Certified correlations of the spin-½ Heisenberg J₁–J₃ chain

Each site n ∈ ℤ has a spin Sₙ of length ½ (ħ = 1), and

H = Σₙ [Sₙ·Sₙ₊₁ + Sₙ·Sₙ₊₃].

Bound the mean of O = Sₙ·Sₙ₊₅, averaged over n, in every ground state, and then other correlations.

Bounds, including those on probabilities, are rounded outwards (lower ones down, upper ones up). Widths and probabilities come from the printed bounds.

The spectrum of O runs from −0.75 to 0.25. A matrix-product state of bond dimension χ = 48 has energy at most U = −0.6911 per site. A ground state of H is a trial state for H + tΣₙO, so if that operator's energy is at least L(t), then t⟨O⟩ ≥ L(t) − U.

For t = 2, that operator is the sum of the translates of

K = 0.6 S₁·S₂ − 0.05 S₂·S₃ − 0.1 S₃·S₄ − 0.05 S₄·S₅ + 0.6 S₅·S₆ + 0.55 S₁·S₄ − 0.1 S₂·S₅ + 0.55 S₃·S₆ + 2 S₁·S₆.

The sectors of K begin at −1.739 for total spin 0, −1.732 for 1, −1.641 for 2 and 1 for 3. So ⟨O⟩ ≥ (−1.739 + 0.6911)/2 ≥ −0.524.

For t = −0.5, take

K = 0.03 S₁·S₂ + 0.08 S₂·S₃ + 0.39 S₃·S₄ + 0.39 S₄·S₅ + 0.08 S₅·S₆ + 0.03 S₆·S₇ + 0.42 S₁·S₄ + 0.08 S₂·S₅ + 0.08 S₃·S₆ + 0.42 S₄·S₇ − 0.25 S₁·S₆ − 0.25 S₂·S₇.

The sectors of K begin at −0.6884 for total spin ½, −0.687 for 3/2, −0.635 for 5/2 and 0.375 for 7/2. So ⟨O⟩ ≤ (−0.689 + 0.6911)/(−0.5) ≤ −0.004.

Averaged over translations, any state's density matrix on S₁…S₉ has equal marginals on its first and last eight spins. Minimizing the energy over all such matrices, at round values of t picked with hindsight from the optimization below, gives:

t | L(t) | ⟨O⟩
−1 | −0.630 | ≤ −0.061
−0.5 | −0.643 | ≤ −0.096
−0.2 | −0.6887 | ≤ −0.012
0.2 | −0.7809 | ≥ −0.449
0.5 | −0.876 | ≥ −0.370
1 | −1.081 | ≥ −0.390

With t optimized for each side, and shown rounded, the interval closes as follows. Each row rests on separate certificates, which are not printed. Widths are fractions of the operator's spectral range.

cluster | L(0) | best t (lower, upper) | ⟨O⟩ | width | time
S₁…S₆ | −0.884 | 1.87, −1.155 | −0.502 to 0.055 | 56% | 0.06 s
S₁…S₇ | −0.75001 | 1.35, −0.437 | −0.460 to −0.079 | 38% | 0.06 s
S₁…S₈ | −0.75001 | 1.59, −0.454 | −0.456 to −0.084 | 37% | 0.1 s
S₁…S₉ | −0.731 | 0.569, −0.63 | −0.367 to −0.099 | 27% | 0.4 s

Without any U, S₁…S₉ allows −0.75 to 0.25; with U = −0.49999 (χ = 1), −0.562 to 0.129; with U = −0.595 (χ = 2), −0.485 to 0.026; with U = −0.66 (χ = 4), −0.414 to −0.057; with U = −0.6854 (χ = 8), −0.377 to −0.090.

The same method bounds other means. The last two columns, from the density matrix that gives L(0) and from the trial state, are uncertified.

operator | spectral range | proved on S₁…S₉ | width | at L(0) | trial state
Sₙ·Sₙ₊₁ | 1 | −0.437 to −0.253 | 18% | −0.365 | −0.363
Sₙ·Sₙ₊₃ | 1 | −0.438 to −0.254 | 18% | −0.365 | −0.328
Sₙ·Sₙ₊₂ | 1 | 0.165 to 0.25 | 8.5% | 0.235 | 0.230
Sₙ·Sₙ₊₄ | 1 | 0.156 to 0.25 | 9.4% | 0.235 | 0.199
Sₙ·Sₙ₊₅ | 1 | −0.367 to −0.099 | 27% | −0.230 | −0.180
Sₙ·Sₙ₊₆ | 1 | 0.105 to 0.25 | 15% | 0.235 | 0.164
Sₙ·Sₙ₊₇ | 1 | −0.438 to −0.068 | 37% | −0.365 | −0.151

These averages over n have consequences. The spins Sₙ and Sₙ₊₁ are entangled for at least some n, as −0.253 < −0.25, the limit for separable states, and form a singlet with mean probability 50.3 to 68.7%. The spins Sₙ and Sₙ₊₃ are entangled for at least some n, as −0.254 < −0.25, and form a singlet with mean probability 50.4 to 68.8%.